How low can the lattice energy of rigid-ion Zn₂V₂S₇ be, over all crystal structures?

Ions are modelled as classical hard spheres with central point charges: Zn²⁺ of radius 0.6 Å, V⁵⁺ of radius 0.45 Å and S²⁻ of radius 1.85 Å. Two ions that don't overlap have the energy Z_i Z_j/r, with r in Å, so the unit is e²/(4πε₀ Å), about 14.4 eV. The radii only define a model, which needn't reproduce a real compound. Bound E₀, the infimum of the Ewald energy per formula unit over all periodic arrangements with the composition Zn₂V₂S₇, at any density and with any cell.

Bounds are rounded outwards (lower ones down, upper ones up). Gaps come from the printed bounds.

Onsager spreads each charge over its ion's surface. By Newton's theorem no pair energy changes, and the total with the self-energies Z²/(2R) is a nonnegative field energy. So E₀ ≥ −(8/0.6 + 50/0.45 + 28/1.85)/2 ≈ −(13.3333 + 111.1111 + 15.1351)/2 ≥ −69.8. Shells of like sign may overlap, since that only lowers their repulsion. So the cations' shells can grow by δ if the anions' shrink by δ. The best δ solves 8/(0.6 + δ)² + 50/(0.45 + δ)² = 28/(1.85 − δ)², and δ = 0.9 gives E₀ ≥ −(8/1.5 + 50/1.35 + 28/0.95)/2 ≈ −(5.3333 + 37.037 + 29.4737)/2 ≥ −36.0.

The contact distances are Zn–Zn 1.2, Zn–V 1.05, Zn–S 2.45, V–V 0.9, V–S 2.3, S–S 3.7, and the radius ratios are 0.32 and 0.24. Each structure type (or its antitype) below has its free parameters tuned within a range and is shrunk until ions touch. Only the nearest shells are listed.
type | S around Zn | S around V | touching, to 0.5% | volume (Å³) | E, at most
pyrochlore | 2 at 3.02, 6 at 3.59 | 6 at 2.62, 6 at 5.02 | S–S | 341 | −24.98
The first is Fd-3m (origin choice 1) with a = 13.97, Zn at (5/8, 5/8, 5/8), V at (1/8, 1/8, 1/8), S at (0.188, 0, 0) and (1/2, 1/2, 1/2).
The pyrochlore type lies 11.02 above the better smearing bound. No shells overlap in it, so all of that is field energy.

More generally, replace each pair energy by a smooth h_ij(r) that is no larger beyond contact. If the matrix of Fourier transforms ĥ_ij(k) is positive semidefinite, the sum of h over all pairs and self-pairs is a sum of squares over k, so E₀ ≥ −[2h_ZnZn(0) + 2h_VV(0) + 7h_SS(0)]/2. A semidefinite program takes h_ij as a Gaussian-smoothed pair energy plus a polynomial in r² times a Gaussian, and interval arithmetic verifies it. Its dual is the relaxed optimum, a set of neighbour shells (uncertified, and counted only above 0.02 neighbours) that no crystal need have. Gaps are relative to the best lattice energy found.
method | S touching Zn | S touching V | h_ZnZn(0), h_VV(0), h_SS(0) | lower bound | gap | seconds (per Gaussian width)
ionic radii | – | – | 6.667, 55.556, 2.162 | −69.8 | 179% | –
shifted radii | – | – | 2.667, 18.519, 4.211 | −36.0 | 44% | –
degree 3 | 2.7 | 6.44 | 1.952, 13.087, 4.124 | −29.48 | 18% | 2.4
degree 7 | 2.36 | 5.92 | 1.918, 12.886, 3.960 | −28.67 | 15% | 3.7
degree 15 | 2.35 | 5.87 | 1.922, 12.921, 3.931 | −28.61 | 15% | 9.0
Degree 23 gave no better verified bound. So −28.61 ≤ E₀ ≤ −24.98.

nearest shells | relaxed optimum | pyrochlore type
Zn around Zn | 1.3 at 4.74, 8.15 at 7.75 | 6 at 4.94, 12 at 8.55
V around Zn | 2.69 at 4.61, 2.48 at 5.80 | 6 at 4.94, 6 at 6.98
S around Zn | 2.35 at 2.45, 10.1 at 5.10 | 2 at 3.02, 6 at 3.59
V around V | 7.23 at 4.49, 5.88 at 5.63 | 6 at 4.94, 12 at 8.55
S around V | 5.87 at 2.30, 27 at 4.96 | 6 at 2.62, 6 at 5.02
S around S | 12.2 at 3.70, 14.6 at 5.73 | 6.86 at 3.70–3.71, 1.71 at 4.36
Without the hard cores between like charges, the bound falls to −32.17, and the optimum has S–S pairs at 2.53.